Bounds on the charge dispersion of a superconducting island with Josephson energy −15 cos φ − 6 cos 4φ − 1.6 cos 6φ

A superconducting island has H = 4(n − g)² + V in units of its charging energy e²/2C, with V = −15 cos φ − 6 cos 4φ − 1.6 cos 6φ. The phase φ has period 2π, and n = −i d/dφ counts Cooper pairs, with no cut-off. The offset charge is g. Bound the charge dispersion, Δ, which is the ground energy at g = ½ minus that at g = 0.

Bounds, including derived ones, are rounded outwards (lower ones down, upper ones up). The relative width of Δ's interval comes from the printed numbers.

Gauging g away makes ψ periodic at g = 0 and antiperiodic at g = ½. Let E₀ be the lowest periodic level, and E₊ and E₋ the lowest even and odd antiperiodic ones, so that Δ = min(E₊, E₋) − E₀. In z = cos φ, V = −51.2z⁶ + 28.8z⁴ + 19.2z² − 15z − 4.4. Each of these states has the sign of a known function G, so μₜ = ∫zᵗ Gψ dφ are moments of a positive measure (Handy and Bessis). Write (H − E)Gh = GR, with primes for d/dz. Then ∫GRψ = 0 for h = zᵗ is their recursion, and their Hankel minors are nonnegative.
For E₀, with G = 1 and μ₀ = 1:
  R = (4z² − 4)h″ + 4zh′ + (−51.2z⁶ + 28.8z⁴ + 19.2z² − 15z − 4.4 − E)h
  −51.2μₜ₊₆ + 28.8μₜ₊₄ + 19.2μₜ₊₂ − 15μₜ₊₁ + [0.4(10t² − 11) − E]μₜ − 4t(t − 1)μₜ₋₂ = 0
  μ₆ = (−22 − 5E − 75μ₁ + 96μ₂ + 144μ₄)/256
  μ₇ = (−2μ₁ − 5Eμ₁ − 75μ₂ + 96μ₃ + 144μ₅)/256
  μ₈ = (−838 − 45E − 675μ₁ + 1792μ₂ − 80Eμ₂ − 1200μ₃ + 2832μ₄)/4096
  μ₄μ₆ − μ₅² = (−22μ₄ − 5Eμ₄ − 75μ₁μ₄ + 96μ₂μ₄ + 144μ₄² − 256μ₅²)/256 ≥ 0
For E₊, with G = cos(φ/2) and μ₀ = 1:
  R = (4z² − 4)h″ + (8z − 4)h′ + (−51.2z⁶ + 28.8z⁴ + 19.2z² − 15z − 3.4 − E)h
  −51.2μₜ₊₆ + 28.8μₜ₊₄ + 19.2μₜ₊₂ − 15μₜ₊₁ + [0.2(20t² + 20t − 17) − E]μₜ − 4tμₜ₋₁ − 4t(t − 1)μₜ₋₂ = 0
  μ₆ = (−17 − 5E − 75μ₁ + 96μ₂ + 144μ₄)/256
  μ₇ = (−20 + 23μ₁ − 5Eμ₁ − 75μ₂ + 96μ₃ + 144μ₅)/256
  μ₈ = (−793 − 45E − 1315μ₁ + 2512μ₂ − 80Eμ₂ − 1200μ₃ + 2832μ₄)/4096
  μ₄μ₆ − μ₅² = (−17μ₄ − 5Eμ₄ − 75μ₁μ₄ + 96μ₂μ₄ + 144μ₄² − 256μ₅²)/256 ≥ 0
For E₋, with G = sin(φ/2) and μ₀ = 1:
  R = (4z² − 4)h″ + (8z + 4)h′ + (−51.2z⁶ + 28.8z⁴ + 19.2z² − 15z − 3.4 − E)h
  −51.2μₜ₊₆ + 28.8μₜ₊₄ + 19.2μₜ₊₂ − 15μₜ₊₁ + [0.2(20t² + 20t − 17) − E]μₜ + 4tμₜ₋₁ − 4t(t − 1)μₜ₋₂ = 0
  μ₆ = (−17 − 5E − 75μ₁ + 96μ₂ + 144μ₄)/256
  μ₇ = (20 + 23μ₁ − 5Eμ₁ − 75μ₂ + 96μ₃ + 144μ₅)/256
  μ₈ = (−793 − 45E − 35μ₁ + 2512μ₂ − 80Eμ₂ − 1200μ₃ + 2832μ₄)/4096
  μ₄μ₆ − μ₅² = (−17μ₄ − 5Eμ₄ − 75μ₁μ₄ + 96μ₂μ₄ + 144μ₄² − 256μ₅²)/256 ≥ 0

An h with R > 0 contradicts this, and so excludes E. For G = 1 and E = −9,
  h = −z⁶ − z⁵ + z⁴ − 0.7z² − 1.3z − 0.2
  h′ = −6z⁵ − 5z⁴ + 4z³ − 1.4z − 1.3
  h″ = −30z⁴ − 20z³ + 12z² − 1.4
  R = 51.2z¹² + 51.2z¹¹ − 80z¹⁰ − 28.8z⁹ + 45.44z⁸ + 62.36z⁷ − 124.32z⁶ − 157.04z⁵ + 169.4z⁴ + 65.54z³ − 46.76z² − 8.18z + 4.68
R is positive for −1 < z < 1, with minimum 0.10 at z ≈ 0.928. Here h changes sign at z ≈ −0.168. Kept only where h < 0, so that hR < 0, the test function is a trial state of energy below E, so E₀ < −9.
For G = cos(φ/2) and E = −11.2,
  h = z⁶ − 0.5z⁴ + 0.4z² + 0.4z + 0.696
  h′ = 6z⁵ − 2z³ + 0.8z + 0.4
  h″ = 30z⁴ − 6z² + 0.8
  R = −51.2z¹² + 54.4z¹⁰ − 15.68z⁸ − 35.48z⁷ + 142.0848z⁶ − 4.98z⁵ − 136.1752z⁴ + 9.68z³ + 44.0832z² − 7.32z + 0.6288
R is positive for −1 < z < 1, with minimum 0.029 at z ≈ 0.794. As h > 0 too, the local energy E + R/h exceeds E, and E₊ > −11.2 (Barta).
The table has the best bounds found as more moments are used, each with an exactly checked h. Diagonalization guides the search for E.

moments up to | E₀ | E₊ | E₋ | Δ | seconds
z⁶ | [−22.7, 18.4] | [−21.7, 19.5] | [−21.7, 19.4] | ≤ 42.1 | 0.06
z⁸ | [−17.8, −2.7] | [−16.8, −2.7] | [−9.0, 4.4] | ≤ 15.1 | 0.07
z¹⁰ | [−13.6, −5.6] | [−12.8, −6.7] | [−3.5, 2.4] | ≤ 6.9 | 0.07
z¹² | [−11.4, −9.4] | [−11.1, −9.7] | [−0.2, 1.4] | ≤ 1.7 | 0.08
z¹⁶ | [−10.504, −10.436] | [−10.489, −10.447] | [0.715, 0.765] | ≤ 0.057 | 0.1
z²⁰ | [−10.4710, −10.4697] | [−10.46926, −10.46859] | [0.74365, 0.74411] | [0.00044, 0.00241] | 0.2
z²⁴ | [−10.470349, −10.470335] | [−10.4689392, −10.4689321] | [0.7439107, 0.7439181] | [0.0013958, 0.0014169] | 0.4
z²⁸ | [−10.47034202, −10.47034189] | [−10.46893578, −10.46893571] | [0.74391467, 0.74391475] | [0.00140611, 0.00140631] | 0.6

The last interval for Δ has a width of 1.4×10⁻⁴ times its midpoint. At g = ½ the ground state is even about φ = 0 in this gauge, and the first excitation energy lies in [11.21285038, 11.21285053].

The same method gives Δ as the capacitance is scaled, with V and the unit of energy kept. The factor 3 was not tried, as diagonalization gives too small a Δ there.

factor | Δ
0.5 | [0.0492241, 0.0492278]
1 | [0.00140611, 0.00140631]
2 | [0.000006637, 0.000006650]